Periodic minorants for the fluxonium potential φ² − 16 cos φ + 8 cos 2φ

A Josephson junction shunted by an inductor, at zero flux, has H = 4n² + V in units of its charging energy, with V = φ² − 16 cos φ + 8 cos 2φ. Here n = −i d/dφ, and φ runs over the whole line. Bound the two lowest levels, E₀ and E₁.

Bounds, including those on π² and E₁ − E₀, are rounded outwards (lower ones down, upper ones up). Gaps come from the printed numbers.

Replacing the cosines by −24 leaves an oscillator of frequency 4, so E₀ ≥ −22.00 and E₁ ≥ −18.00. To do better, take a whole number M, put z = cos(φ/M), and keep the first J of the positive terms in φ² = M²[2(1 − z) + (1/3)(1 − z)² + (4/45)(1 − z)³ + …], for |φ| ≤ πM. Neumann cuts at ±πM only lower the levels, so in each parity the lesser of the inner level and the least V outside is a lower bound. With M = 2, V > 15.2 outside, as π² > 9.8, and J = 1 gives V ≥ 64z⁴ − 96z² − 8z + 32 inside. The inner problem's lowest even and odd states ψ have the sign of a factor G, so μₜ = ∫zᵗGψ dφ are moments of a positive measure (Handy and Bessis). Write (H − E)Gh(z) = GR, with primes for d/dz. Then ∫GRψ dφ = 0 is their recursion.
For E₀, with G = 1 and μ₀ = 1:
  R = (z² − 1)h″ + zh′ + (64z⁴ − 96z² − 8z + 32 − E)h
  64μₜ₊₄ − 96μₜ₊₂ − 8μₜ₊₁ + [(t² + 32) − E]μₜ − t(t − 1)μₜ₋₂ = 0
  μ₄ = (−32 + E + 8μ₁ + 96μ₂)/64
  μ₅ = (−33μ₁ + Eμ₁ + 8μ₂ + 96μ₃)/64
  μ₆ = (−92 + 3E + 24μ₁ + 216μ₂ + 2Eμ₂ + 16μ₃)/128
At E = −7.54,
  h = −z⁶ + 3z⁴ − 2.9z³ + 1.69z² − 0.5z + 0.096
  h′ = −6z⁵ + 12z³ − 8.7z² + 3.38z − 0.5
  h″ = −30z⁴ + 36z² − 17.4z + 3.38
  R = −64z¹⁰ + 288z⁸ − 177.6z⁷ − 255.38z⁶ + 222.4z⁵ + 63.724z⁴ − 106.286z³ + 32.3666z² − 3.638z + 0.41584
R is positive for −1 < z < 1, with minimum 0.0011 at z ≈ 0.878. As h > 0 too, the local energy E + R/h exceeds E, and E₀ > −7.54 (Barta).
For E₁, with G = sin(φ/4) and μ₀ = 1:
  R = (z² − 1)h″ + (2z + 1)h′ + (64z⁴ − 96z² − 8z + 32.25 − E)h
  64μₜ₊₄ − 96μₜ₊₂ − 8μₜ₊₁ + [0.25(4t² + 4t + 129) − E]μₜ + tμₜ₋₁ − t(t − 1)μₜ₋₂ = 0
  μ₄ = (−129 + 4E + 32μ₁ + 384μ₂)/256
  μ₅ = (−4 − 137μ₁ + 4Eμ₁ + 32μ₂ + 384μ₃)/256
  μ₆ = (−371 + 12E + 80μ₁ + 846μ₂ + 8Eμ₂ + 64μ₃)/512
At E = −2,
  h = −z⁸ − z⁷ + 1.4z⁶ + 1.5z⁵ + 0.3z⁴ + 0.2z³ + 0.42z² − 0.006z + 0.027
  h′ = −8z⁷ − 7z⁶ + 8.4z⁵ + 7.5z⁴ + 1.2z³ + 0.6z² + 0.84z − 0.006
  h″ = −56z⁶ − 42z⁵ + 42z⁴ + 30z³ + 3.6z² + 1.2z + 0.84
  R = −64z¹² − 64z¹¹ + 185.6z¹⁰ + 200z⁹ − 213.45z⁸ − 240.65z⁷ + 141.83z⁶ + 124.791z⁵ − 58.417z⁴ − 22.334z³ + 11.361z² − 0.7935z + 0.07875
R is positive for −1 < z < 1, with minimum 0.0019 at z ≈ 0.839. Also h > 0, so E₁ > −2.

The table has the best bounds found for other M and J too, each with an exactly checked h. Diagonalization guides the choice of M, E and the highest moment, and the times leave out the lower orders run first. The gap is from E₀'s lower bound to its best upper bound, which is given below, relative to E₁ − E₀ ≈ 5.55.

M | J | highest moment in either parity | E₀ ≥ | E₁ ≥ | gap | seconds
2 | 1 | 20 | −7.405 | −1.900 | 0.0044 | 0.4
2 | 2 | 20 | −7.3824 | −1.8366 | 3.7×10⁻⁴ | 0.5
3 | 1 | 32 | −7.392 | −1.862 | 0.0021 | 1
3 | 3 | 40 | −7.380376 | −1.829889 | 4.5×10⁻⁶ | 2
4 | 4 | 48 | −7.3803527 | −1.82979643 | 3.1×10⁻⁷ | 4
5 | 8 | 56 | −7.38035160 | −1.829795555 | 1.1×10⁻⁷ | 8

For M = 3 and J = 3 the potential is 256z⁶ − 384z⁴ − 64.8z³ + 149.4z² + 21.6z + 13.8. Moments up to z⁸, z¹², z¹⁶, z²⁰, z²⁴ and z³² give E₀ ≥ −9.6, −7.64, −7.444, −7.3825, −7.38095 and −7.380376.

From above, a Gaussian of variance v, and φ times it, have the energies
  1/v + v − 16 exp(−0.5v) + 8 exp(−2v)
  3/v + 3v − 16(1 − v) exp(−0.5v) + 8(1 − 4v) exp(−2v)

oscillator states of each parity | v | E₀ ≤ | E₁ ≤
1 | 0.7 | −7.17 | −0.54
4 | 0.5 | −7.37985 | −1.8237
12 | 0.3 | −7.38035097 | −1.829795459
45 | 0.4 | −7.38035098 | −1.829795521

So the best bounds put the transition energy E₁ − E₀ in [5.550555425, 5.550556079].